Lower bounds from smaller clusters, for charges (+2, +1, −1, −2) of masses (1, 1, 1, 1)

Four point charges move in continuous three-dimensional space, with H = Σ pᵢ²/2mᵢ + Σᵢ<ⱼ qᵢqⱼ/rᵢⱼ and ħ = 1. Particles 1 to 4 have charges +2, +1, −1, −2 and masses 1, 1, 1, 1. E is the bottom of the spectrum, at zero total momentum. Labels such as 13 name groups of particles. Bound E by splitting H.

Bounds are rounded outwards (lower ones down, upper ones up). Gaps, and percentages of them, come from the printed numbers.

If H is split into pieces, E is at least the sum of their ground energies. An attraction −g/r with kinetic energy νk²/2, where the momentum k is conjugate to the separation, has the ground energy −g²/(2ν). An isolated pair has ν = 1/mᵢ + 1/mⱼ:
attracting pairs | g | ν | energy alone
13, 24 | 2 | 2 | −1
14 | 4 | 2 | −4
23 | 1 | 2 | −0.25

Drop the repulsions (12, 34) and divide each particle's kinetic energy equally among its attractions. Rounded down, the pairs get ν₁₃ = ν₁₄ = ν₂₃ = ν₂₄ = 1, so E ≥ −½[2 × 4/1 + 16/1 + 1/1] = −12.500. Better, particle 1 gives 0.11 to 13 and 0.89 to 14; 2 gives 0.22 to 23 and 0.78 to 24; 3 gives 0.78 to 13 and 0.22 to 23; 4 gives 0.89 to 14 and 0.11 to 24. Then ν₁₃ = ν₂₄ = 0.89; ν₁₄ = 1.78; ν₂₃ = 0.44, and E ≥ −½[2 × 4/0.89 + 16/1.78 + 1/0.44] ≥ −10.126.

At zero total momentum p₁ can be eliminated, and any combination Σcₙpₙ with cⱼ − cᵢ = 1 (and c₁ = 0) is conjugate to the separation of i and j. A semidefinite program picks
k₁₃ = 0.37p₂ + p₃ + 0.19p₄, ν₁₃ = 1.422
k₁₄ = 0.58p₂ + 0.42p₃ + p₄, ν₁₄ = 1.89
k₂₃ = −0.53p₂ + 0.47p₃ − 0.05p₄, ν₂₃ = 0.819
k₂₄ = −0.81p₂ − 0.18p₃ + 0.19p₄, ν₂₄ = 1.422
To three decimals, Σνk² is 1.993p₂² + 1.982p₃² + 1.995p₄² + 1.98p₂·p₃ + 1.998p₂·p₄ + 1.992p₃·p₄, and twice the kinetic energy is 2p₂² + 2p₃² + 2p₄² + 2p₂·p₃ + 2p₂·p₄ + 2p₃·p₄. Unrounded, the latter minus the former is positive semidefinite. So E ≥ −½[2 × 4/1.422 + 16/1.89 + 1/0.819] ≥ −7.657.

A triple can also keep part of a repulsion. Each takes a positive part of the kinetic form, which fixes its three ν (rounded here, with their shares of the isolated values; the rest of each is spent in triples that lack that pair). Its energy is at least inf (hφ)/φ for its Hamiltonian h and any φ > 0 (Barta). Here log φ is a polynomial of 255 terms in compactified distances, and Bernstein expansions verify the infimum. With optimized shares:
234 (and likewise 123): potential −0.5/r₂₃ − 0.08/r₂₄ + 0.08/r₃₄, with ν₂₃ = 0.9649 (48%), ν₂₄ = 0.3020 (15%), ν₃₄ = 0.2001 (10%). Its pair 23 alone would have −0.1295, and the triple is above −0.1315.
134 (and likewise 124): potential −1.92/r₁₃ − 2/r₁₄ + 1.92/r₃₄, with ν₁₃ = 1.3110 (66%), ν₁₄ = 0.9999 (50%), ν₃₄ = 0.3932 (20%). Its pair 14 alone would have −2.000, and the triple is above −2.0099.
So E ≥ −2 × 0.1315 − 2 × 2.0099 ≥ −4.283.

From above, the separately calculated fragments 14 + 23 give E ≤ −4.250, which 200 correlated Gaussians don't improve. Relative to that energy:
pieces | E ≥ | gap | seconds
pairs, equal shares | −12.500 | 194% | –
pairs, tuned shares | −10.126 | 138% | –
pairs, mixed momenta | −7.657 | 80% | 0.03
triples | −4.283 | 0.78% | 40
Thus −4.283 ≤ E ≤ −4.250, from the row for triples. Triples close 99% of the gap that pairs leave.

The rest is uncertified. The triples' own trial energies add up to −4.265, so up to about 55% of their gap comes from bounding them, and the rest from the splitting. With the repulsions dropped, the best triples would give about −7.50. The last column is the loss, relative to |E|, of the best splitting without that triple and its copies.
triple | loss without it
234 (×2) | under 0.5%
134 (×2) | 54%